Testing twelve moments of three boson modes

The a are boson annihilation operators. Does any state have these means?
  (a) ⟨a₁†a₁⟩ = 0.42, ⟨a₃†a₁⟩ = −0.32, ⟨a₃†a₃⟩ = 0.26, ⟨a₃†²a₁⟩ = −0.1, ⟨a₁†a₁a₂⟩ = 0.04, ⟨a₃†a₁a₂⟩ = −0.22, ⟨a₃†²a₃²⟩ = 0.2, ⟨a₃†a₂a₃²⟩ = 0.1, ⟨a₂†a₃†²a₁⟩ = 0, ⟨a₁†a₂†a₁a₂⟩ = 0.02, ⟨a₂†a₃†a₁a₂⟩ = 0.02, ⟨a₂†a₃†a₂a₃⟩ = 0.02
  (b) ⟨a₁†a₁⟩ = 0.25, ⟨a₃†a₁⟩ = −0.35, ⟨a₃†a₃⟩ = 0.55, ⟨a₃†²a₁⟩ = −0.2, ⟨a₁†a₁a₂⟩ = −0.1, ⟨a₃†a₁a₂⟩ = 0.1, ⟨a₃†²a₃²⟩ = 0.2, ⟨a₃†a₂a₃²⟩ = −0.1, ⟨a₂†a₃†²a₁⟩ = −0.1, ⟨a₁†a₂†a₁a₂⟩ = 0.05, ⟨a₂†a₃†a₁a₂⟩ = 0.05, ⟨a₂†a₃†a₂a₃⟩ = 0.15
  (c) ⟨a₁†a₁⟩ = 0.64, ⟨a₃†a₁⟩ = −0.12, ⟨a₃†a₃⟩ = 0.78, ⟨a₃†²a₁⟩ = −0.22, ⟨a₁†a₁a₂⟩ = 0.14, ⟨a₃†a₁a₂⟩ = −0.26, ⟨a₃†²a₃²⟩ = 0.12, ⟨a₃†a₂a₃²⟩ = 0, ⟨a₂†a₃†²a₁⟩ = −0.3, ⟨a₁†a₂†a₁a₂⟩ = 0.18, ⟨a₂†a₃†a₁a₂⟩ = 0.06, ⟨a₂†a₃†a₂a₃⟩ = 0.12
  (d) ⟨a₁†a₁⟩ = 0.4, ⟨a₃†a₁⟩ = −0.38, ⟨a₃†a₃⟩ = 0.22, ⟨a₃†²a₁⟩ = 0.4, ⟨a₁†a₁a₂⟩ = 0.12, ⟨a₃†a₁a₂⟩ = −0.18, ⟨a₃†²a₃²⟩ = 0.8, ⟨a₃†a₂a₃²⟩ = 0.1, ⟨a₂†a₃†²a₁⟩ = 0.3, ⟨a₁†a₂†a₁a₂⟩ = 0.52, ⟨a₂†a₃†a₁a₂⟩ = −0.22, ⟨a₂†a₃†a₂a₃⟩ = 0.32

(a) For A = x₁·a₁ + x₂·a₂†a₁ + x₃·a₂†a₃ + x₄·a₃² with real x, every state has ⟨A†A⟩ = xᵀMx ≥ 0. Here Mᵢⱼ is the real part of ⟨Oᵢ†Oⱼ⟩, for the operators O in A. The given means are real, so the adjoint of each operator has the same mean:
  M₁₁ = ⟨a₁†a₁⟩; M₁₂ = ⟨a₁†a₁a₂⟩; M₁₃ = ⟨a₃†a₁a₂⟩; M₁₄ = ⟨a₃†²a₁⟩
  M₂₂ = ⟨a₁†a₁⟩ + ⟨a₁†a₂†a₁a₂⟩; M₂₃ = ⟨a₃†a₁⟩ + ⟨a₂†a₃†a₁a₂⟩; M₂₄ = ⟨a₂†a₃†²a₁⟩
  M₃₃ = ⟨a₃†a₃⟩ + ⟨a₂†a₃†a₂a₃⟩; M₃₄ = ⟨a₃†a₂a₃²⟩
  M₄₄ = ⟨a₃†²a₃²⟩
With the given numbers, M = [[0.42, 0.04, −0.22, −0.1], [0.04, 0.44, −0.3, 0], [−0.22, −0.3, 0.28, 0.1], [−0.1, 0, 0.1, 0.2]]. No principal 2 × 2 minor is negative. Completing squares,
  50xᵀMx = (5/2)(−x₁ + x₃ + 2x₄)² + (1/22)(2x₁ + 22x₂ − 15x₃)² + (1/616)(−157x₁ + 28x₃)² − (1215/56)x₁².

The squared forms are independent, so a negative coefficient makes xᵀMx negative for some x, and no state has these means. For example, A = a₁ + a₂†a₁ + 2a₂†a₃ demands 4⟨a₃†a₁⟩ + 2⟨a₁†a₁⟩ + 4⟨a₃†a₃⟩ + 4⟨a₃†a₁a₂⟩ + 2⟨a₁†a₁a₂⟩ + 4⟨a₂†a₃†a₁a₂⟩ + ⟨a₁†a₂†a₁a₂⟩ + 4⟨a₂†a₃†a₂a₃⟩ ≥ 0, but 4·(−0.32) + 2·0.42 + 4·0.26 + 4·(−0.22) + 2·0.04 + 4·0.02 + 0.02 + 4·0.02 = −0.02.

(b) With the given numbers, M = [[0.25, −0.1, 0.1, −0.2], [−0.1, 0.3, −0.3, −0.1], [0.1, −0.3, 0.7, −0.1], [−0.2, −0.1, −0.1, 0.2]]. Completing squares,
  20xᵀMx = (−2x₁ − x₂ − x₃ + 2x₄)² + (x₁ − 4x₂)² + (1/13)(−7x₂ + 13x₃)² − (192/13)x₂².

No state has these means: A = a₁ + a₂†a₁ + a₃² demands 2⟨a₁†a₁⟩ + 2⟨a₃†²a₁⟩ + 2⟨a₁†a₁a₂⟩ + 2⟨a₂†a₃†²a₁⟩ + ⟨a₁†a₂†a₁a₂⟩ + ⟨a₃†²a₃²⟩ ≥ 0, but 2·0.25 + 2·(−0.2) + 2·(−0.1) + 2·(−0.1) + 0.05 + 0.2 = −0.05.

(c) With the given numbers, M = [[0.64, 0.14, −0.26, −0.22], [0.14, 0.82, −0.06, −0.3], [−0.26, −0.06, 0.9, 0], [−0.22, −0.3, 0, 0.12]]. Completing squares,
  50xᵀMx = (1/6)(−11x₁ − 15x₂ + 6x₄)² + (1/14)(−41x₁ + 7x₂ − 6x₃)² + (1/2079)(−214x₁ + 297x₃)² − (38689/297)x₁².

No state has these means: A = a₁ + a₂†a₁ + 3a₃² demands 2⟨a₁†a₁⟩ + 6⟨a₃†²a₁⟩ + 2⟨a₁†a₁a₂⟩ + 6⟨a₂†a₃†²a₁⟩ + ⟨a₁†a₂†a₁a₂⟩ + 9⟨a₃†²a₃²⟩ ≥ 0, but 2·0.64 + 6·(−0.22) + 2·0.14 + 6·(−0.3) + 0.18 + 9·0.12 = −0.3.

(d) With the given numbers, M = [[0.4, 0.12, −0.18, 0.4], [0.12, 0.92, −0.6, 0.3], [−0.18, −0.6, 0.54, 0.1], [0.4, 0.3, 0.1, 0.8]]. Completing squares,
  50xᵀMx = (5/8)(4x₁ + 3x₂ + x₃ + 8x₄)² + (1/40)(20x₁ − 3x₂ − 23x₃)² + (1/5260)(−672x₂ + 263x₃)² − (48079/1052)x₂².

No state has these means: A = a₁ + a₂†a₁ + a₂†a₃ − a₃² demands 2⟨a₃†a₁⟩ + 2⟨a₁†a₁⟩ + ⟨a₃†a₃⟩ + 2⟨a₃†a₁a₂⟩ − 2⟨a₃†²a₁⟩ + 2⟨a₁†a₁a₂⟩ − 2⟨a₂†a₃†²a₁⟩ + 2⟨a₂†a₃†a₁a₂⟩ + ⟨a₁†a₂†a₁a₂⟩ − 2⟨a₃†a₂a₃²⟩ + ⟨a₂†a₃†a₂a₃⟩ + ⟨a₃†²a₃²⟩ ≥ 0, but 2·(−0.38) + 2·0.4 + 0.22 + 2·(−0.18) − 2·0.4 + 2·0.12 − 2·0.3 + 2·(−0.22) + 0.52 − 2·0.1 + 0.32 + 0.8 = −0.26.